Heisenberg network of six spins with a mode that reaches three spins

With Pauli matrices X, Y, Z, and no cut-off on the quanta, whose energy is the unit,
H = h + a†a + gV(a + a†), g = 0.8,
h = X₁ + X₂ + X₃ + X₄ + X₅ + X₆ + 0.25(X₁X₂ + Y₁Y₂ + Z₁Z₂ + X₁X₅ + Y₁Y₅ + Z₁Z₅ + X₂X₃ + Y₂Y₃ + Z₂Z₃ + X₂X₄ + Y₂Y₄ + Z₂Z₄ + X₂X₅ + Y₂Y₅ + Z₂Z₅ + X₂X₆ + Y₂Y₆ + Z₂Z₆ + X₃X₄ + Y₃Y₄ + Z₃Z₄ + X₃X₆ + Y₃Y₆ + Z₃Z₆ + X₄X₅ + Y₄Y₅ + Z₄Z₅ + X₄X₆ + Y₄Y₆ + Z₄Z₆),
V = Z₁ + Z₃ + Z₄.
Enclose the lowest energy E.

Bounds, which may include a small safety margin, are rounded outwards (lower ones down, upper ones up). Gaps come from the printed numbers.

h has the lowest level −4.500. With |A|² = A†A, dropping |a + gV|² leaves h − 0.64V² ≥ −8.843, where
V² = 3 + 2(Z₁Z₃ + Z₁Z₄ + Z₃Z₄).
The bound ignores the commutators
C = [h, V] = −2i(Y₁ + Y₃ + Y₄) + 0.5i(X₁Y₂ − Y₁X₂ + X₁Y₅ − Y₁X₅ − X₂Y₃ + Y₂X₃ − X₂Y₄ + Y₂X₄ + X₃Y₆ − Y₃X₆ + X₄Y₅ − Y₄X₅ + X₄Y₆ − Y₄X₆),
D = [V, C] = −4(X₁ + X₃ + X₄) − X₁X₂ − Y₁Y₂ − X₁X₅ − Y₁Y₅ − X₂X₃ − Y₂Y₃ − X₂X₄ − Y₂Y₄ − X₃X₆ − Y₃Y₆ − X₄X₅ − Y₄Y₅ − X₄X₆ − Y₄Y₆,
C†C = 15.5 + 6X₂ + 4(X₅ + X₆) − 0.5(Z₁Z₂ − X₁X₃ + Z₁Z₅ + Z₂Z₃ + Z₂Z₄ + Z₃Z₆ + Z₄Z₅ + Z₄Z₆ − X₅X₆ − Y₅Y₆) + 8.5Y₁Y₃ + X₁X₄ + X₂X₅ + Y₂Y₅ + X₂X₆ + Y₂Y₆ + X₃X₄ + 9(Y₁Y₄ + Y₃Y₄) − 2(X₁Y₂Y₃ + Y₁Y₂X₃ + X₁Y₂Y₄ + Y₁Y₂X₄ + X₁Y₃Y₅ − Y₁Y₃X₅ + Y₁X₃Y₆ − Y₁Y₃X₆ + X₁Y₄Y₅ + Y₁X₄Y₅ + Y₁X₄Y₆ − Y₁Y₄X₆ + Y₂X₃Y₄ + Y₂Y₃X₄ + Y₃X₄Y₅ − Y₃Y₄X₅ + X₃Y₄Y₆ + Y₃X₄Y₆) + 4(Y₁X₂Y₃ + Y₁X₂Y₄ + Y₁Y₄X₅ + X₂Y₃Y₄ + Y₃Y₄X₆) − 0.5(X₁X₂Y₃Y₅ − X₁Y₂X₃Y₅ − Y₁X₂Y₃X₅ + Y₁Y₂X₃X₅ − X₁Y₂X₃Y₆ + X₁Y₂Y₃X₆ + Y₁X₂X₃Y₆ − Y₁X₂Y₃X₆ + X₁X₂Y₄Y₅ + X₁Y₂Y₄X₅ + Y₁X₂X₄Y₅ + Y₁Y₂X₄X₅ − X₁Y₂X₄Y₆ + X₁Y₂Y₄X₆ + Y₁X₂X₄Y₆ − Y₁X₂Y₄X₆ − X₁X₃Y₅Y₆ + X₁Y₃Y₅X₆ + Y₁X₃X₅Y₆ − Y₁Y₃X₅X₆ − X₁X₄Y₅Y₆ + X₁Y₄Y₅X₆ + Y₁X₄X₅Y₆ − Y₁Y₄X₅X₆ + X₂Y₃X₄Y₅ − X₂Y₃Y₄X₅ − Y₂X₃X₄Y₅ + Y₂X₃Y₄X₅ + X₂X₃Y₄Y₆ + X₂Y₃X₄Y₆ + Y₂X₃Y₄X₆ + Y₂Y₃X₄X₆ − X₃X₄Y₅Y₆ + X₃Y₄X₅Y₆ + Y₃X₄Y₅X₆ − Y₃Y₄X₅X₆) + X₁Y₂X₄Y₅ + Y₁X₂Y₄X₅ + X₂Y₃Y₄X₆ + Y₂X₃X₄Y₆.

Eigenstates have ⟨[H, Va]⟩ = ⟨(C − V)a − gV²⟩ = 0. Adding cg times this and its adjoint turns the square into |a + g(1 − c)V − gcC|², and leaves h − g²[(1 + c²)V² − c(1 − c)D + c²C†C]. Its lowest level, a lower bound on E for any c, is at least −8.811 at c = 0.02, −8.800 at 0.03, −8.785 at 0.05, −8.797 at 0.1 and −8.892 at 0.15 (near the best of eleven values tried, 30 ms in all). For c = 0.05 the operator is
h − 0.6416V² + 0.0304D − 0.0016C†C.

The adiabatic bound works with the coordinate q = (a + a†)/2 instead. The zero-point energy of an oscillator of frequency κ gives a†a ≥ (1 − κ²)q² − (1 − κ)/2, and what is left can be minimized at each q. The lowest level of h + 1.6qV is concave in q, so it lies above its chords, and its slope is at most 4.8 in size. At q = 0, ±0.4, …, ±2.8 it is at least −4.501, −5.415, −7.068, −8.869, −10.719, −12.592, −14.479, −16.375. With κ = 0.05 the worst piece is −3.157 − 4.7175q + 0.9975q² − 0.475, at q ≈ 2.365, so E ≥ −9.210. A finer and wider grid gives −9.210 at κ = 0.05, and a coherent state at q = 2.4 gives E ≤ −8.718.

Ritz gives −5.439 with 1 quantum, −6.336 with 2, −7.525 with 4, −8.493 with 8 and −8.72595 with 16. From below, E ≥ x if every 64×64 pivot Fₙ = h + n − x − (n + 1)g²VFₙ₊₁⁻¹V is positive, where a completed square shows Fₙ ≥ n/2 for large n. With that and Ritz at 43 quanta, E is in [−8.7265652, −8.7265651] (0.2 s). Relative to the shift from h's level (≈ 4.23) the gaps are 2.8% (square), 1.4% (commutator) and 11% (adiabatic).

uncertified means | h | V² | D | C†C
lowest level at c = 0 | −3.39 | 8.53 | 2.98 | 6.05
at c = 0.05 | −3.29 | 8.66 | 2.46 | 6.31
Ritz state, with ⟨a†a⟩ ≈ 5.6 | −3.14 | 8.80 | 1.76 | 8.10

As g varies, with the lower bounds on the left:
g | square | commutator (c) | adiabatic (κ) | E | coherent state
0.2 | −4.645 | −4.598 (0.2) | −4.629 (0.75) | [−4.564, −4.563] | −4.499
0.4 | −5.201 | −5.059 (0.2) | −5.242 (0.2) | [−4.921, −4.920] | −4.799
0.6 | −6.548 | −6.442 (0.1) | −6.804 (0.1) | [−6.341, −6.340] | −6.322
0.8 | −8.843 | −8.785 (0.05) | −9.210 (0.05) | [−8.727, −8.726] | −8.718
1.2 | −15.869 | −15.841 (0.03) | −16.316 (0) | [−15.818, −15.817] | −15.808
1.6 | −25.885 | −25.869 (0.02) | −26.355 (0) | [−25.856, −25.855] | −25.852